The transverse-field Ising model on an 11-site fragment of the triangular lattice, at Γ = 2

With Pauli matrices on 11 sites, H = C − Γ Σ Xᵢ and C = Σ J ZᵢZⱼ over 14 bonds:
J = 1 on 1–2, 1–5, 2–3, 2–6, 3–4, 3–6, 4–7, 5–8, 6–9, 6–10, 7–11, 8–9, 9–10, 10–11
Bound the lowest energy E₀.

Bounds are rounded outwards (lower ones down, upper ones up), and the values g(b) are rounded down before they are summed. Errors come from the printed bounds.

C is least, −10, in 6 configurations, such as {1,3,7,8,10} down, which frustrates 2–6, 6–9. So −10 − 11×2 = −32 ≤ E₀ ≤ −22, the energy with every X = 1. Give each site half of its bonds' energy, of size at most ½Σ|J|. Xᵢ anticommutes with that, so E₀ ≥ −6×√(2² + 1²) − 4×√(2² + 1.5²) − √(2² + 2²) ≥ −26.245.

No off-diagonal element is positive, so E₀ ≥ min Hψ/ψ over configurations, for any ψ > 0 (Barta). Take ψ = r^(C/2) with r = 0.802. If flipping site i raises C by 2bᵢ, then Hψ/ψ = Σ g(bᵢ) with g(b) = −b/2 − 2×0.802ᵇ, which is at least −2.828 at b = 4, −2.532 at 3, −2.287 at 2, −2.104 at 1, −2 at 0, −1.994 at −1, −2.11 at −2, −2.378 at −3, −2.835 at −4. The worst configuration at each value of C:
C | configurations | down spins of the worst | Hψ/ψ
−10 | 6 | {1,3,7,8,10} | 2g(3) + 6g(2) + 2g(1) + g(0) ≥ −24.994
−8 | 32 | {1,3,6,7,8} | g(3) + 6g(2) + 2g(1) + g(0) + g(−1) ≥ −24.456
−6 | 136 | {2,4,5,9} | 2g(3) + 4g(2) + g(1) + 2g(0) + g(−1) + g(−2) ≥ −24.42
−4 | 256 | {1,3,7,8} | g(3) + 5g(2) + g(1) + g(0) + g(−1) + g(−2) + g(−3) ≥ −24.553
−2 | 422 | {2,3,5,6,7,9,10} | 6g(2) + 4g(−1) + g(−4) ≥ −24.533
0 | 448 | {2,4,5} | g(3) + 3g(2) + g(1) + 2g(0) + 2g(−2) + 2g(−3) ≥ −24.473
2 | 288 | {1,7,8} | 4g(2) + 2g(0) + 2g(−1) + 2g(−3) + g(−4) ≥ −24.727
4 | 256 | {2,5} | g(3) + 2g(2) + g(0) + g(−1) + 4g(−2) + 2g(−3) ≥ −24.296
6 | 146 | {5,7} | 2g(2) + 4g(0) + 4g(−3) + g(−4) ≥ −24.921
8 | 32 | {2} | g(3) + g(0) + g(−1) + 6g(−2) + 2g(−3) ≥ −23.942
10 | 24 | {5} | g(2) + 2g(0) + 3g(−2) + 4g(−3) + g(−4) ≥ −24.964
14 | 2 | {} | 6g(−2) + 4g(−3) + g(−4) ≥ −25.007
So Barta's bound is E₀ ≥ −25.007.

The eigenvector certifies −23.62110 ≤ E₀ ≤ −23.62109. It has mean X ≈ 0.93, and weight ≈ 0.031 on the 6 minima of C. Optimized Barta and Rayleigh bounds, with sizes counted after symmetry, and errors from that upper end relative to the 1.62109 that it gains below −22:
  log ψ ∝ C (1 parameter): −24.992 (85%) and −23.588 (2.0%)
  a weight per bond (4 parameters): −24.650 (63%) and −23.594 (1.7%)
  + ZᵢZⱼ at distance 2 (10 parameters): −23.860 (15%) and −23.6193 (0.11%)
  + all ZᵢZⱼ (18 parameters): −23.707 (5.3%) and −23.62089 (0.012%)
  + any function of each bᵢ (21 parameters): −23.673 (3.2%) and −23.62102 (<0.01%)
Minimizing ⟨H⟩ subject only to ⟨O†O⟩ ≥ 0 needs no enumeration. It gives −23.696 (4.6%; 58 moments) with O spanned by 1 and single Paulis, −23.696 (4.6%; 110 moments) with bond ZZ too and −23.6234 (0.14%; 627 moments, 0.3 s) with all bond strings.

The two simple lower bounds at other fields, each retuned, with wC shared out among the sites and the rest bounded by C's minimum:
Γ | w | anticommutation ≥ | r | Barta ≥ | E₀ ≤
0.25 | 0.2 | −11.96 | 0.461 | −10.85 | −10.42
1 | 0.8 | −17.82 | 0.686 | −15.85 | −14.17
3 | 1 | −36.00 | 0.857 | −35.14 | −34.10
10 | 1 | −110.95 | 0.9521 | −110.71 | −110.34